14 strictly correlated electrons in a dome-shaped cloud with a Gaussian core

In continuous three-dimensional space, 14 electrons have a density ρ that is the sum of a part ∝ exp(−r²), holding 1.5, and a part ∝ (1 − r²/100)^(3/2) for r < 10, holding 12.5. Pairs at distance d repel with w = 1/d. V is the least mean repulsion of any plan, a joint distribution of the 14 positions with density ρ.

Bounds on V and on integrals are rounded outwards (lower ones down, upper ones up), and percentages come from the printed numbers unless stated otherwise. The tangent's constant term is rounded down.

For a closed-form bound, project each position stereographically to a unit vector X in four dimensions, with r = 4.6 on the equator. Then 1/d = cc′/|X − X′| for c² = 9.2/(21.16 + r²). By its tangent in |X − X′|² near 1.45², 1/|X − X′| is at least 0.7064 + 0.328 X·X′. The pair sums are squares of Σc and ΣcX less self-terms, and a mean square is at least the squared mean. With ∫ρc ≥ 6.187, ∫ρc² ≤ 2.887 and |∫ρcX| ≥ 0.34, this gives V ≥ ½[0.7064(6.187² − 2.887) + 0.328(0.34² − 2.887)] ≥ 12.0.

Upper bounds. The mean number N(r) within r is 1, 2, … at r = 1.23, 2.34, 3.40, 4.10, 4.67, 5.16, 5.61, 6.04, 6.47, 6.89, 7.34, 7.84, 8.44. Cut ρ into 2800 thin shells of equal weight, deal them into 200 equally likely configurations, optimize each one's angles and rotate it at random. Placing electrons at N(r) = t, 1 + t, 2 + t, … for 0 < t < 1 gives V ≤ 12.8818, the zigzag t, 2 − t, 2 + t, 4 − t, 4 + t, … gives 12.8418, and annealing the deal gives 12.8394 (16 s).

Lower bounds. Suppose w ≥ g = u(r) + u(r′) + Σ_{l≤L} K_l(r, r′) P_l(cos θ) at all radii and mutual angles θ, where each kernel K_l is positive semidefinite. Summed over all pairs and self-pairs, its term is a sum of squared multipole moments, which average at least those of ρ (zero for l > 0). So V ≥ 13∫ρu + ½∬ρρK₀ − ½Σ∫ρK_l(r, r). A semidefinite program finds g in 20 radial splines, and interval arithmetic checks it everywhere, lowering it slightly where needed. Gaps to the best plan are relative to its repulsion:
L | unknowns | V ≥ | gap | time | g at r = r′ = 5.6
0 | 210 | 9.6855 | 25% | 4 s | 0.089
1 | 420 | 12.2120 | 4.9% | 7 s | 0.126 + 0.055 cos θ
2 | 630 | 12.6552 | 1.4% | 8 s | 0.137 + 0.073 cos θ + 0.024 P₂
3 | 840 | 12.8155 | 0.19% | 8 s | 0.145 + 0.086 cos θ + 0.040 P₂ + 0.013 P₃
4 | 1050 | 12.8297 | 0.076% | 12 s | 0.148 + 0.091 cos θ + 0.047 P₂ + 0.019 P₃ + 0.004 P₄
6 | 1470 | no gain | 0.076% | 19 s | 0.148 + 0.091 cos θ + 0.047 P₂ + 0.019 P₃ + 0.004 P₄
Terms of g under 0.0005 in size are left out.

So 12.8297 ≤ V ≤ 12.8394. What follows is uncertified. In the best plan, multipole fluctuations account for 2% of the unrounded gap (l = 0), 2% (l = 1), 5% (l = 2), 4% (l = 3) and 10% (l = 4). The rest is any other l, w − g on the plan's pairs, and discretization.

The bound's derivative approximates the Kantorovich potential v = δV/δρ; a trap −v would balance the repulsion. The last three columns are averages over the best plan, for an electron at r and for the count within r:
r | N(r) | ρ | v − v(9.2) | r² × outward force | distance to nearest neighbour | count's variance
0.59 | 0.20 | 0.20 | 1.67 | 0.05 | 2.7 | 0.2
0.94 | 0.60 | 0.12 | 1.61 | 0.18 | 2.4 | 0.2
2.4 | 2.04 | 0.010 | 1.25 | 1.44 | 2.8 | 0.4
3.7 | 3.39 | 0.0081 | 0.940 | 3.03 | 3.9 | 0.5
4.6 | 4.87 | 0.0071 | 0.748 | 4.32 | 4.5 | 0.9
5.3 | 6.30 | 0.0062 | 0.609 | 5.44 | 4.8 | 0.3
5.9 | 7.66 | 0.0053 | 0.496 | 6.42 | 5.0 | 0.2
6.5 | 9.08 | 0.0044 | 0.390 | 7.23 | 5.4 | 0.7
7.1 | 10.47 | 0.0035 | 0.291 | 8.00 | 5.7 | 0.3
7.8 | 11.93 | 0.0025 | 0.185 | 8.83 | 6.1 | 0.9
8.8 | 13.44 | 0.0011 | 0.0496 | 9.76 | 6.7 | 0.3
9.2 | 13.78 | 0.00061 | 0 | 10.06 | 7.0 | 0.2

How closely the rounded series for g follow w at r = r′ = 5.6 (rounded and not yet lowered, they can slightly exceed it):
θ | w | L = 1 | L = 2 | L = 4
15° | 0.684 | 0.179 | 0.229 | 0.296
30° | 0.345 | 0.174 | 0.215 | 0.262
45° | 0.233 | 0.165 | 0.195 | 0.219
60° | 0.179 | 0.154 | 0.171 | 0.178
75° | 0.147 | 0.140 | 0.146 | 0.147
90° | 0.126 | 0.126 | 0.125 | 0.126
105° | 0.113 | 0.112 | 0.109 | 0.113
120° | 0.103 | 0.099 | 0.098 | 0.104
150° | 0.092 | 0.078 | 0.089 | 0.092
180° | 0.089 | 0.071 | 0.088 | 0.089

Each program's dual is a relaxed pair distribution. In any plan 14 + 2⟨Σ_{i<j} P_l(cos θ)⟩ is a mean square, but these distributions need to keep it nonnegative only for l ≤ L:
l | L = 1 | L = 2 | L = 4 | plan
1 | 0.1 | 0.1 | 0.2 | 0.1
2 | −71 | 2.1 | 1.3 | 1.2
3 | 31 | −62 | 4 | 2.8
4 | 74 | 78 | 4 | 3
5 | −8 | 2.5 | 17 | 17
6 | −27 | 49 | 39 | 27